A Landau-level droplet of seven spin-polarized fermions at L = 67 with Gaussian repulsion: bounds from smaller clusters

Seven spin-polarized fermions in the plane are restricted to one Landau level, with orbitals of angular momentum 0, 1, 2, … and total angular momentum L = 67, which leaves 12,241 states. A pair of relative angular momentum m (odd) has the energy V_m = (1/2)^m, as for a Gaussian potential in the lowest level. Bound the least interaction energy E.

Bounds are rounded outwards (lower ones down, upper ones up), the certificate's constant down, and the first term of each S(x) up. Gaps come from the printed numbers.

The energy is Σ V_m n_m, where n_m ≥ 0 is the mean number of pairs with that m, so conditions on the n_m bound it from below. The m of the 21 pairs sum to 7/2 times the part of L that isn't in the centre of mass, so Σ m n_m ≤ 7·67/2 = 234.5, a mean m ≤ 67/6. The optimum, on the convex hull of V_m, is n₁₁ = 19.25 and n₁₃ = 1.75, with V₁₁ = 1/2048 and V₁₃ = 1/8192, so E ≥ 19.25·(1/2048) + 1.75·(1/8192) → 0.009.

The guiding-centre structure factor at wave number √x is a mean square. Averaged over directions, that says S(x) = 3.5 exp(x/2) + Σ n_m L_m(x) ≥ 0, with Laguerre's L_m. With the first term rounded up, that optimum has S(0.3) ≈ 4.07 + 19.25·(−0.465) + 1.75·(−0.460) ≈ −5.7. Imposing it at 19 points up to x = 5 gives 0.266, at n₅ ≈ 6.76, n₇ ≈ 7.03 and n₂₁ ≈ 7.22 (rounded afterwards). The rounded certificate is V_m ≥ 0.08156 − 0.00448 m + 0.0926 L_m(0.4) for m = 1, 3, …, 67, so E ≥ 21·0.08156 − 0.00448·234.5 − 0.0926·4.28 ≥ 0.265. The unrounded certificate, which isn't printed, proves the stronger 0.266.

Clusters give another bound. Let e_k(M) be the least energy of k particles with angular momentum M. Any k of the seven have the same energy per pair as the whole, and a mean internal M ≤ 67(k − 1)/6, so the lower convex hull of e_k over all M ≤ 67 bounds that energy. Only M near the mean are listed, but the hull also takes in the others, bounded by diagonalization or by the hull for k − 1.
k = 3, mean M ≤ 67/3: for M = 18 to 27, e₃ ≥ 0.0145, 0.0145, 0.0145, 0.0058, 0.0058, 0.0058, 0.0023, 0.0023, 0.0023, 0.0009. The hull rests on M = 21 and 24, so E ≥ (21/3)·[(5/9)·0.0058 + (4/9)·0.0023] ≥ 0.029.
k = 4, mean M ≤ 67/2: for M = 29 to 38, e₄ ≥ 0.0971, 0.0526, 0.0526, 0.0519, 0.0519, 0.0291, 0.0291, 0.0289, 0.0289, 0.0158. The hull rests on M = 30 and 34, so E ≥ (21/6)·[(1/8)·0.0526 + (7/8)·0.0291] ≥ 0.112.

From above, the best single configuration, in the orbitals 0, 1, 11, 12, 13, 14, 16, has n₁, n₃, …, n₁₅ ≈ 1.78, 2.14, 3.43, 2.88, 2.67, 1.70, 0.84, 0.61 and, from all its unrounded n_m, E ≤ 1.296. Diagonalization gives 0.04, 3.92, 3.42, 2.16, 1.63, 1.49, 1.49, 1.47 and E ≤ 0.640.
bound | largest matrix | E ≥ | gap/0.640 | time
pairs | 1 | 0.009 | 99% | –
pairs and S(x) | 1 | 0.266 | 58% | 40 ms
k = 3 | 61 | 0.029 | 95% | 20 ms
k = 4 | 632 | 0.112 | 83% | 0.4 s

For L = 64 to 69, the best of these methods, rerun at each L, put E in [0.316, 0.672], [0.299, 0.672], [0.282, 0.659], [0.266, 0.640], [0.250, 0.591], [0.236, 0.524].